Free energy of the three-state Potts ferromagnet on the square lattice

The infinite square lattice has a site at each integer (x,y). Bonds join sites that differ by (1,0) or (0,1). Each site has one of the colours a, b, c, and δᵢⱼ is 1 for equal colours and 0 otherwise. The Boltzmann weight has a factor 3^δᵢⱼ for each bond. Bound κ = lim Z^(1/N), where Z sums these weights on a rectangle of N sites with free boundaries. The free energy per site is −kT ln κ.

Bounds are rounded outwards (lower ones down, upper ones up), and the gaps between them come from the printed numbers.

Let λₙ and μₙ be the growth factors of Z per row on an open strip and on a cylinder, with rows of n sites. Building Z column by column instead uses a matrix S that is symmetric, because the weights are mirror symmetric. It is also positive semidefinite, by Schur's product theorem, since the matrix of weights along a bond of a row is. Rayleigh's principle for S, with half of a strip as trial vector, gives κ^(n−m) ≥ λₙ/λₘ for any m < n, and tr Sⁿ gives κⁿ ≤ μₙ (Calkin–Wilf).

Each growth factor is the top eigenvalue of a transfer matrix T. Rows equivalent under spatial symmetry or any permutation of the states form one class. Entry (i, j) sums the weights of all rows of class j that can follow one of class i.

Strip of 1, on a alone: λ₁ = 5.
Strip of 2, on aa, ab: T = [33 14; 21 18], so λ₂ = (51 + √1401)/2 ≈ 44.215.
Cylinder of 2, joined both ways round, on aa, ab: T = [99 14; 63 18], so μ₂ = (117 + 3√1121)/2 ≈ 108.72.
Strip of 3, on aaa, aab, aba, abc: T = [261 156 26 18; 117 192 22 26; 117 132 42 26; 81 156 26 38] maps (38, 27, 24, 22) to (15150, 10730, 9590, 8750), so 10730/27 ≤ λ₃ ≤ 9590/24. Numerically, λ₃ ≈ 398.22.
Cylinder of 3, on aaa, aab, abc: T = [783 234 18; 351 258 26; 243 234 38] maps (31, 17, 13) to (28485, 15605, 12005), so 15605/17 ≤ μ₃ ≤ 12005/13. Numerically, μ₃ ≈ 918.77.
Strip of 4, on aaaa, aaab, aaba, aabb, aabc, abab, abac, abba, abbc, abca: T = [2241 1116 372 342 180 38 60 114 90 30; 837 1332 204 414 240 46 80 138 150 30; 837 612 444 414 240 46 80 138 90 50; 513 828 276 918 372 30 68 90 102 34; 405 720 240 558 408 34 92 102 138 46; 513 828 276 270 204 102 124 90 102 34; 405 720 240 306 276 62 136 102 138 46; 513 828 276 270 204 30 68 306 186 62; 405 900 180 306 276 34 92 186 294 38; 405 540 300 306 276 34 92 186 114 98] maps (59, 39, 33, 34, 28, 27, 25, 29, 28, 24) to (213759, 141023, 119663, 122087, 101435, 98695, 91027, 104639, 100823, 87143), so 122087/34 ≤ λ₄ ≤ 98695/27. Numerically, λ₄ ≈ 3617.8.
Cylinder of 4, on aaaa, aaab, aabb, aabc, abab, abac: T = [6723 2232 684 360 38 60; 2511 1944 828 480 46 80; 1539 1656 1188 576 30 68; 1215 1440 864 684 34 92; 1539 1656 540 408 102 124; 1215 1440 612 552 62 136] maps (27, 13, 10, 8, 9, 8) to (221079, 106243, 80383, 66679, 73655, 63707), so 63707/8 ≤ μ₄ ≤ 66679/8. Numerically, μ₄ ≈ 8181.0.

Each eigenvalue lies between a Rayleigh quotient and the largest ratio (Tv)ᵢ/vᵢ of a positive vector (Collatz–Wielandt), and what follows uses those enclosures unrounded, or the exact values. The table takes the best m, and gives the least gap so far in ln κ over the estimated entropy, Δ ≈ 0.27 per site.
n | m | κ ≥ | κ ≤ | gap/Δ | time
2 | 1 | 8.8429 | 10.4270 | 61% | <0.01 s
3 | 2 | 9.0065 | 9.7216 | 28% | <0.01 s
4 | 3 | 9.0847 | 9.5105 | 17% | <0.01 s
5 | 4 | 9.1328 | 9.4244 | 12% | <0.01 s
6 | 5 | 9.1668 | 9.3825 | 8.6% | <0.01 s
7 | 6 | 9.1930 | 9.3599 | 6.7% | 0.03 s
8 | 7 | 9.2143 | 9.3468 | 5.3% | 0.07 s
9 | 8 | 9.2321 | 9.3390 | 4.3% | 0.2 s
10 | 9 | 9.2474 | 9.3341 | 3.5% | 0.8 s
11 | 10 | 9.2606 | 9.3310 | 2.8% | 4 s
12 | 11 | 9.2719 | 9.3290 | 2.3% | 11 s

The trial vector may also weight the states a, b, c along each side of the strip: (2, 5, 2) lifts λ₂/λ₁ from 8.8429 to 9.3202, and (1, 2, 1) lifts √(λ₅/λ₃) from 9.1087 to 9.3239.

Altogether 9.3239 ≤ κ ≤ 9.3290, so 2.23258 ≤ ln κ ≤ 2.23313.